A triangle in the magnetic field B = 1.2

The vertices are (0, 0), (7, 2) and (1, 5). Bound the lowest eigenvalue λ₁ of the continuum (−i∇ − A)², with curl A = B and hard walls.

Bounds, including that on |A|, are rounded outwards (lower ones down, upper ones up). Percentages come from the printed bounds.

The flux is 1.2×16.5/2π = 3.15 quanta. Take A = B(−0.6y + 1.4, 0.4x − 1.1).

corner | A/B | squared
(0, 0) | (1.4, −1.1) | 3.17
(7, 2) | (0.2, 1.7) | 2.93
(1, 5) | (−1.6, −0.7) | 3.05

So |A| ≤ 1.79B, and by the triangle inequality no √λₙ moves faster than 1.79 per unit of B. If the bound so carried for level n exceeds Ritz value n − 1, Lehmann–Goerisch restores tight lower bounds below n. Each step thus spends at least one level. At B = 0, where Lehmann–Goerisch starts the chain from Liu's bound on a higher level, 1.4406 ≤ λ₁ ≤ 1.4407. Each row carries one bound to the next field, checks it against the Ritz value below it, and encloses λ₁ there.

at the old B | new B | carried bound | Ritz | λ₁
λ₃₀ ≥ 28.51 | 0.01 | (√28.51 − 0.0179)² ≥ 28.31 | λ₂₉ ≤ 27.53 | 1.440 to 1.441
λ₂₈ ≥ 26.67 | 0.02 | (√26.67 − 0.0179)² ≥ 26.48 | λ₂₇ ≤ 25.95 | 1.440 to 1.441
λ₂₆ ≥ 24.98 | 0.07 | (√24.98 − 0.0895)² ≥ 24.09 | λ₂₅ ≤ 23.49 | 1.441 to 1.442
λ₂₅ ≥ 23.30 | 0.08 | (√23.30 − 0.0179)² ≥ 23.12 | λ₂₄ ≤ 22.74 | 1.442 to 1.443
λ₂₂ ≥ 21.85 | 0.11 | (√21.85 − 0.0537)² ≥ 21.35 | λ₂₁ ≤ 20.85 | 1.443 to 1.444
λ₂₁ ≥ 20.65 | 0.12 | (√20.65 − 0.0179)² ≥ 20.48 | λ₂₀ ≤ 20.17 | 1.443 to 1.444
λ₂₀ ≥ 19.98 | 0.19 | (√19.98 − 0.1253)² ≥ 18.87 | λ₁₉ ≤ 18.66 | 1.448 to 1.449
λ₁₉ ≥ 18.53 | 0.23 | (√18.53 − 0.0716)² ≥ 17.91 | λ₁₈ ≤ 17.74 | 1.452 to 1.453
λ₁₈ ≥ 17.56 | 0.27 | (√17.56 − 0.0716)² ≥ 16.96 | λ₁₇ ≤ 16.84 | 1.456 to 1.457
λ₁₇ ≥ 16.73 | 0.3 | (√16.73 − 0.0537)² ≥ 16.29 | λ₁₆ ≤ 16.19 | 1.460 to 1.461
λ₁₆ ≥ 16.03 | 0.33 | (√16.03 − 0.0537)² ≥ 15.60 | λ₁₅ ≤ 15.51 | 1.464 to 1.465
λ₁₅ ≥ 15.40 | 0.39 | (√15.40 − 0.1074)² ≥ 14.56 | λ₁₄ ≤ 14.42 | 1.473 to 1.474
λ₁₄ ≥ 14.37 | 0.43 | (√14.37 − 0.0716)² ≥ 13.83 | λ₁₃ ≤ 13.73 | 1.480 to 1.481
λ₁₃ ≥ 13.67 | 0.52 | (√13.67 − 0.1611)² ≥ 12.50 | λ₁₂ ≤ 12.40 | 1.499 to 1.500
λ₁₂ ≥ 12.35 | 0.57 | (√12.35 − 0.0895)² ≥ 11.72 | λ₁₁ ≤ 11.68 | 1.511 to 1.512
λ₁₁ ≥ 11.63 | 0.64 | (√11.63 − 0.1253)² ≥ 10.79 | λ₁₀ ≤ 10.68 | 1.529 to 1.530
λ₁₀ ≥ 10.66 | 0.69 | (√10.66 − 0.0895)² ≥ 10.08 | λ₉ ≤ 9.975 | 1.543 to 1.544
λ₉ ≥ 9.965 | 0.8 | (√9.965 − 0.1969)² ≥ 8.760 | λ₈ ≤ 8.722 | 1.578 to 1.579
λ₈ ≥ 8.703 | 0.84 | (√8.703 − 0.0716)² ≥ 8.285 | λ₇ ≤ 8.149 | 1.592 to 1.593
λ₇ ≥ 8.146 | 0.96 | (√8.146 − 0.2148)² ≥ 6.966 | λ₆ ≤ 6.914 | 1.637 to 1.638
λ₆ ≥ 6.908 | 1.07 | (√6.908 − 0.1969)² ≥ 5.911 | λ₅ ≤ 5.857 | 1.684 to 1.685
λ₅ ≥ 5.855 | 1.14 | (√5.855 − 0.1253)² ≥ 5.264 | λ₄ ≤ 5.163 | 1.716 to 1.717
λ₄ ≥ 5.162 | 1.2 | (√5.162 − 0.1074)² ≥ 4.685 | λ₃ ≤ 3.883 | 1.74530 to 1.74531

After 23 steps with 651 quintic functions (6.2 s), 1.74530 ≤ λ₁ ≤ 1.74531, a width of 0.0033% of the magnetic shift, which is about 1.74531 − 1.4406 = 0.30471. Also 2.757 ≤ λ₂ ≤ 2.758 and 3.882 ≤ λ₃ ≤ 3.883. The Landau bound λ₁ ≥ B reaches 69% of λ₁, and the diamagnetic bound, which is the field-free 1.4406, reaches 83%. Uncertified, the field-free state has the position covariance C ≈ [0.600, 0.005; 0.005, 0.399], so its shift B² det C/tr C ≈ 0.345 in the best linear gauge is 1.13 times the true one.